Temple's bound with a proved gap for a 14-site piece of the square lattice in the Hubbard model

The sites, with one orbital each, lie on a square grid:

 1   2   3       4   5
 6   7   8   9  10  11
    12  13
    14

The 17 nearest-neighbour bonds are 1–2–3, 4–5, 6–7–8–9–10–11, 12–13, 1–6, 2–7, 3–8, 4–10, 5–11, 7–12, 8–13 and 12–14. The Hamiltonian is H = −t Σ hᵢⱼ + U Σ nᵢ↑nᵢ↓, where hᵢⱼ = Σσ (c†ᵢσ cⱼσ + h.c.) hops along a bond. Here t = 1 and U = 6, so energies are in units of t.

With four electrons and total spin 0, this finite lattice model has 3,185 multiplets, with energies E₀ ≤ E₁ ≤ …. We bound E₀ from both sides, using only products of the Hamiltonian with vectors.

Bounds are rounded outwards: lower ones (including Temple's ρ) down, and upper ones (the mean energies) up. Differences and percentages come from the printed numbers.

Temple's inequality says that a state with mean energy m and variance σ² gives E₀ ≥ m − σ²/(ρ − m), provided that m < ρ ≤ E₁. It follows from ⟨(H − E₀)(H − ρ)⟩ ≥ 0. A Ritz value for E₁ is an upper bound, so it can't serve as ρ. But the repulsion is positive, so no level Eⱼ falls as U grows, and at U = 0 all are known. The one-electron levels are ±2.7940, ±2.1487, ±1.5634, ±1.2660, ±0.6562, ±0.3141 and 0 (twice). Listing their occupations from the lowest up, the free singlets begin:

level | occupations | energy
E₀ | 22 | −9.8854
E₁ | 211 | −9.3001
E₂ | 2101 | −9.0027
E₃ | 202 | −8.7148
E₄ | 121 | −8.6548
E₅ | 2011 | −8.4174

The free E₁ gives ρ = −9.301, but at U = 6 the best trial state has m = −8.8277476, which is above it. So start from E₃ ≥ −8.715 and raise U in steps, with the start and the steps planned from the numerical low spectrum up to the final U. Eⱼ ≥ x means that at most j levels lie below x, so finding i of them in a window under x leaves at most j − i below the window, there and at all larger U. Residuals verify each value to 10⁻⁴ (0.04 s in all, without the planning).

U | known | eigenvalues found below that | conclusion
1.1 | E₃ ≥ −8.715 | −8.7245 | E₂ ≥ −8.725
3.5 | E₂ ≥ −8.725 | −8.7346 | E₁ ≥ −8.735

So ρ = −8.735 is valid at U = 6, whereas such a chain from E₂ is estimated to end near −9.01. The trial states are Lanczos vectors grown from the free ground singlet, which has Σ⟨nᵢ↑nᵢ↓⟩ = 0.0034 + 0.0200 + 0.0070 + 2×0.0402 + 0.0299 + 0.0057 + 0.0646 + 0.0404 + 0.0132 + 0.0932 + 0.0108 + 0.0055 + 0.0002 = 0.3743, and so m ≈ −9.8854 + 6×0.3743. The tridiagonal matrix begins with −7.64, 1.98, 7.00, 4.09, 3.52 on its diagonal and 3.27, 4.12, 7.88, 4.72 beside it. Lehmann's bound is Temple's for the vector of the same Krylov space that makes it highest. Widths are shares of the 1.19 that m gains in all.

Lanczos steps | m ≥ E₀ | σ² | ρ − m | Temple | width | Lehmann | width
0 | −7.639 | 10.7 | −1.096 | no bound | – | no bound | –
1 | −8.647 | 1.47 | −0.088 | no bound | – | no bound | –
2 | −8.74958 | 0.436 | 0.01458 | −38.7 | 2517% | −35.9 | 2282%
3 | −8.7998 | 0.128 | 0.0648 | −10.78 | 166% | −10.32 | 128%
4 | −8.8129 | 0.0492 | 0.0779 | −9.45 | 54% | −9.24 | 36%
6 | −8.8224 | 0.00861 | 0.0874 | −8.921 | 8.3% | −8.883 | 5.1%
8 | −8.825 | 0.00568 | 0.090 | −8.889 | 5.4% | −8.847 | 1.8%
10 | −8.8264 | 0.00272 | 0.0914 | −8.857 | 2.6% | −8.8361 | 0.82%
12 | −8.8271 | 0.00103 | 0.0921 | −8.839 | 1.0% | −8.8312 | 0.34%
15 | −8.8275 | 0.000469 | 0.0925 | −8.8326 | 0.43% | −8.8288 | 0.11%
20 | −8.82772 | 0.000099 | 0.09272 | −8.8288 | 0.091% | −8.82799 | 0.023%
25 | −8.8277476 | 0.0000021 | 0.0927476 | −8.827771 | 0.0020% | −8.827759 | 0.00096%

Taking E₀ ≈ −8.8277476, after six steps the upper bound is off by 0.0053 and Temple's by 0.093. The inequality allows the admixed states to sit at ρ, 0.0927 above E₀, while their typical excitation energy σ²/(m − E₀) is 0.00861/0.0053 ≈ 1.6. The numerical E₁ ≈ −8.559 in place of ρ would narrow Temple's last bracket by a factor of 2.90. Temple's last bound is −8.827771, and Lehmann's best gives −8.827759 ≤ E₀ ≤ −8.8277476. This singlet is nondegenerate, with the next at least 0.0927476 higher.